Completing the square for a cosine potential between two walls

(a) A particle on 0 < θ < π, with ψ = 0 at both ends, has H = −d²/dθ² + V with V = −4 cos θ (ħ²/2m = 1). E₀ is its lowest energy. Bound E₀ from below by factorizing H, and from above by a trial state.
(b) As in (a), with V = −16 cos θ.

Bounds are rounded outwards (lower ones down, upper ones up). Gaps, and the percentages by which bounds miss, come from the rounded numbers as printed.

(a) Writing ψ = f(θ) sin θ turns H into −∇² + V on f, where ∇²f = f″ + 2f′ cot θ, with weight sin²θ, and V gains the constant 1. With c = cos θ ∈ [−1, 1] and the constant 1 included, V = 1 − 4c.

For real W(θ), integrating ‖f′ + Wf‖² by parts gives H = A†A + U, with A = d/dθ + W and U = V + div W − W², where div W = W′ + 2W cot θ. As A†A ≥ 0, E₀ ≥ inf U, and a number lies under U if the difference can be written with no negative term.

With W = a sin θ, U = a²c² + (3a − 4)c + 1 − a², and inf U is largest near a = 1.00. For W = sin θ,
  div W = 3c and W² = 1 − c²
  U = c² − c
  U + 1/4 = c² − c + 1/4 = (c − 1/2)² ≥ 0
so E₀ ≥ −1/4 = −0.25.

Upper bound. The mean energy of any trial state is at least E₀. Take f = 1 + c, so that f′ = −sin θ. Averaging over the normalized measure, ⟨cⁿ⁺²⟩/⟨cⁿ⟩ = (n + 1)/(n + 4) and odd moments vanish, so ⟨c²⟩ = 1/4. Then
  norm = ⟨c² + 2c + 1⟩ = 1/4 + 1 = 5/4
  kinetic = ⟨−c² + 1⟩ = −1/4 + 1 = 3/4
  potential = ⟨−4c³ − 7c² − 2c + 1⟩ = −7/4 + 1 = −3/4
and E₀ ≤ (3/4 − 3/4)/(5/4) = 0.

A more flexible state does better. Take f = 1 + 5c/4 + c²/2, so that f′ = (−c − 5/4) sin θ. With ⟨c⁴⟩ = 1/8 as well,
  norm = ⟨c⁴/4 + 5c³/4 + 41c²/16 + 5c/2 + 1⟩ = 1/32 + 41/64 + 1 = 107/64
  kinetic = ⟨−c⁴ − 5c³/2 − 9c²/16 + 5c/2 + 25/16⟩ = −1/8 − 9/64 + 25/16 = 83/64
  potential = ⟨−c⁵ − 19c⁴/4 − 9c³ − 119c²/16 − 3c/2 + 1⟩ = −19/32 − 119/64 + 1 = −93/64
and E₀ ≤ (83/64 − 93/64)/(107/64) = −10/107 < −0.0934.

So −0.2500 ≤ E₀ ≤ −0.0934, a gap of 4.0% of the zero-point energy (3.90). Numerically (uncertified) E₀ ≈ −0.09734. On the same scale the lower bound misses it by 3.9%, and the upper bounds 0.0000 and −0.0934 by 2.5% and 0.10%. In the numerical state, ⟨A†A⟩ makes up 8% of E₀ + 1/4 and ⟨U + 1/4⟩ the other 92%.

(b) With c = cos θ ∈ [−1, 1] and the constant 1 included, V = 1 − 16c.

With W = a sin θ, U = a²c² + (3a − 16)c + 1 − a², and inf U is largest near a = 2.43. For W = (5/2) sin θ,
  div W = 15c/2 and W² = 25/4 − 25c²/4
  U = 25c²/4 − 17c/2 − 21/4
  U + 407/50 = 25c²/4 − 17c/2 + 289/100 = (25/4)(c − 17/25)² ≥ 0
so E₀ ≥ −407/50 = −8.14.

Upper bound. Take f = 1 + 2c, so that f′ = −2 sin θ. Averaging over the normalized measure, ⟨cⁿ⁺²⟩/⟨cⁿ⟩ = (n + 1)/(n + 4) and odd moments vanish, so ⟨c²⟩ = 1/4. Then
  norm = ⟨4c² + 4c + 1⟩ = 1 + 1 = 2
  kinetic = ⟨−4c² + 4⟩ = −1 + 4 = 3
  potential = ⟨−64c³ − 60c² − 12c + 1⟩ = −15 + 1 = −14
and E₀ ≤ (3 − 14)/2 = −11/2 = −5.5.

A more flexible state does better. Take f = 1 + 5c + 5c², so that f′ = (−10c − 5) sin θ. With ⟨c⁴⟩ = 1/8 as well,
  norm = ⟨25c⁴ + 50c³ + 35c² + 10c + 1⟩ = 25/8 + 35/4 + 1 = 103/8
  kinetic = ⟨−100c⁴ − 100c³ + 75c² + 100c + 25⟩ = −25/2 + 75/4 + 25 = 125/4
  potential = ⟨−400c⁵ − 775c⁴ − 510c³ − 125c² − 6c + 1⟩ = −775/8 − 125/4 + 1 = −1017/8
and E₀ ≤ (125/4 − 1017/8)/(103/8) = −767/103 < −7.44.

So −8.14 ≤ E₀ ≤ −7.44, a gap of 8.6% of the zero-point energy (8.16). Numerically (uncertified) E₀ ≈ −7.841. On the same scale the lower bound misses it by 3.7%, and the upper bounds −5.50 and −7.44 by 29% and 4.9%. In the numerical state, ⟨A†A⟩ makes up 7% of E₀ + 407/50 and ⟨U + 407/50⟩ the other 93%.